Charge transfer with six strictly correlated electrons on 8 sites of a kagome lattice

A finite lattice model has six electrons, at most two per site. Along two unit vectors at 60°, the sites are A (2,0), B (4,0), C (2,1), D (4,1), E (5,1), F (2,2), G (0,3), H (1,3):

   A   B
    C   D E
     F
  G H

The Coulomb pair energy 36/r is rounded to w = 36, 21, 18, 14, 12, 10, 10, 8 at squared distances r² = 1, 3, 4, 7, 9, 12, 13, 19. A pair on one site has w = 70. For 0 ≤ x ≤ 1 the mean occupations are ρ = A 0.2 + x, B 2 − x, C 0.4, D 2 − x, E 0.8, F 0.4, G x, H 0.2. A plan is a mixture of configurations (lists of occupied sites) with these means, and V(x) is the least mean repulsion of any plan.

The pair energies are
   A  B  C  D  E  F  G  H
A 70 18 36 14 10 18 14 14
B    70 21 36 21 18 10 12
C       70 18 12 36 18 21
D          70 36 21 10 14
E             70 14  8 10
F                70 21 36
G                   70 36
H                      70

Lower bounds. For a potential u on the sites, let c be the least of repulsion minus summed u over the 784 configurations. Averaging over a plan gives V(x) ≥ c + Σ u_i ρ_i(x), a line of slope u_A + u_G − u_B − u_D. Each u below is optimal at the stated x, and a configuration that attains c is in brackets.
1. At x = 0, u = (22, 129, 42, 143, 68, 44, 0, 14) has c = 444 − 610 = −166 (ABBDDF) and Σuρ = 640 − 250x, so V ≥ 474 − 250x.
2. At x = 1, u = (48, 64, 27, 62, 3, 14, 0, 8) has c = 362 − 284 = 78 (AABDDG) and Σuρ = 282 − 78x, so V ≥ 360 − 78x.
3. Lines 1 and 2 cross at x ≈ 0.66, where u = (34, 100, 51, 112, 51, 38, 0, 11) has c = 369 − 435 = −66 (ABBDEF) and Σuρ = 509.4 − 178x, so V ≥ 443.4 − 178x.
4. Lines 1 and 3 cross at x ≈ 0.43, where u = (34, 110, 51, 123, 51, 39, 0, 12) has c = 402 − 500 = −98 (ABBDDG) and Σuρ = 552 − 199x, so V ≥ 454 − 199x.
5. Lines 2 and 3 cross at x ≈ 0.83, where u = (50, 81, 31, 79, 18, 18, 0, 10) has c = 362 − 339 = 23 (AABDDG) and Σuρ = 366 − 110x, so V ≥ 389 − 110x.
6. Lines 1 and 4 cross at x ≈ 0.39, where u = (22, 128, 42, 142, 68, 43, 0, 14) has c = 414 − 576 = −162 (ABBDDH) and Σuρ = 635.6 − 248x, so V ≥ 473.6 − 248x.
7. Lines 3 and 4 cross at x ≈ 0.50, where u = (33, 100, 50, 112, 50, 38, 0, 11) has c = 369 − 433 = −64 (ABBDEF) and Σuρ = 508 − 179x, so V ≥ 444 − 179x.
8. Lines 2 and 5 cross at x ≈ 0.91, where u = (50, 68, 31, 66, 5, 18, 0, 10) has c = 362 − 300 = 62 (AABDDG) and Σuρ = 303.6 − 84x, so V ≥ 365.6 − 84x.

Upper bounds. At both ends, and wherever the highest line changes, a plan attains it:
x = 0: 0.4 BBCDDE + 0.4 BBDDEF + 0.2 ABBDDH costs 0.4·488 + 0.4·490 + 0.2·414 = 474.
Lines 1 and 6, x = 0.4/2 = 0.2: 0.2 ABBDEF + 0.2 ABDDEF + 0.2 BBCDDE + 0.2 BBCDDG + 0.2 BBDDEH costs 0.2·369 + 0.2·383 + 0.2·488 + 0.2·420 + 0.2·460 = 424.
Lines 6 and 4, x = 19.6/49 = 0.4: 0.4 ABBDEF + 0.4 BCDDEG + 0.2 ABBDDH costs 0.4·369 + 0.4·360 + 0.2·414 = 374.4.
Lines 4 and 7, x = 10/20 = 0.5: 0.3 ABBDEF + 0.3 BCDDEG + 0.2 ABBDEH + 0.1 ABCDDG + 0.1 ABDDFG costs 0.3·369 + 0.3·360 + 0.2·342 + 0.1·343 + 0.1·331 = 354.5.
Lines 7 and 3, x = 0.6: 0.2 ABBDEF + 0.2 ABBDEH + 0.2 ABCDDG + 0.2 ABDEFG + 0.2 BCDDEG costs 0.2·369 + 0.2·342 + 0.2·343 + 0.2·269 + 0.2·360 = 336.6.
Lines 3 and 5, x = 54.4/68 = 0.8: 0.4 ABDEFG + 0.2 ABBDEH + 0.2 ABCDDG + 0.2 ABCDEG costs 0.4·269 + 0.2·342 + 0.2·343 + 0.2·282 = 301.
Lines 5 and 8, x = 23.4/26 = 0.9: 0.4 ABCDEG + 0.3 ABDEFG + 0.1 AABDEH + 0.1 ABBDFG + 0.1 ABDDGH costs 0.4·282 + 0.3·269 + 0.1·311 + 0.1·332 + 0.1·322 = 290.
Lines 8 and 2, x = 5.6/6 = 14/15: 0.4 ABCDEG + 1/3 ABDEFG + 1/15 AABDEH + 1/15 AABDFG + 1/15 ABBDGH + 1/15 ABDDGH costs 0.4·282 + (1/3)·269 + (1/15)·311 + (1/15)·314 + (1/15)·324 + (1/15)·322 = 287.2.
x = 1: 0.4 ABCDEG + 0.4 ABDEFG + 0.2 AABDGH costs 0.4·282 + 0.4·269 + 0.2·308 = 282.
Mixing neighbouring plans attains it in between, so V is exact throughout. Its greatest sag below its end-to-end chord is 23.5, and relative to that the largest gap was 73% with 2 lines, 9.8% with 3 or 4, 1.6% with 5 and 0.69% with 6 or 7.

At a kink two potentials are optimal, so their difference stops a combination of counts n from fluctuating:
x | slope | in every optimal plan
0.2 | −250 → −248 | n(BDF) = 4
0.4 | −248 → −199 | 31n(A) + 28n(C) + 19n(G) + 17n(H) + 15n(F) + 2n(E) + n(B) = 50, and also n(AC) = 1
0.5 | −199 → −179 | n(G) − 9n(B) − 10n(D) = −28, and also n(BD) = 3
0.6 | −179 → −178 | n(ACE) = 2
0.8 | −178 → −110 | 49n(A) + 33n(G) + 32n(H) + 14n(B) + 13n(CF) = 109, and also n(A) = 1
0.9 | −110 → −84 | n(BDE) = 3
14/15 | −84 → −78 | 2n(G) + n(AEH) = 4
For any bias b between −178 and −110, V(x) − bx is least at x = 0.8.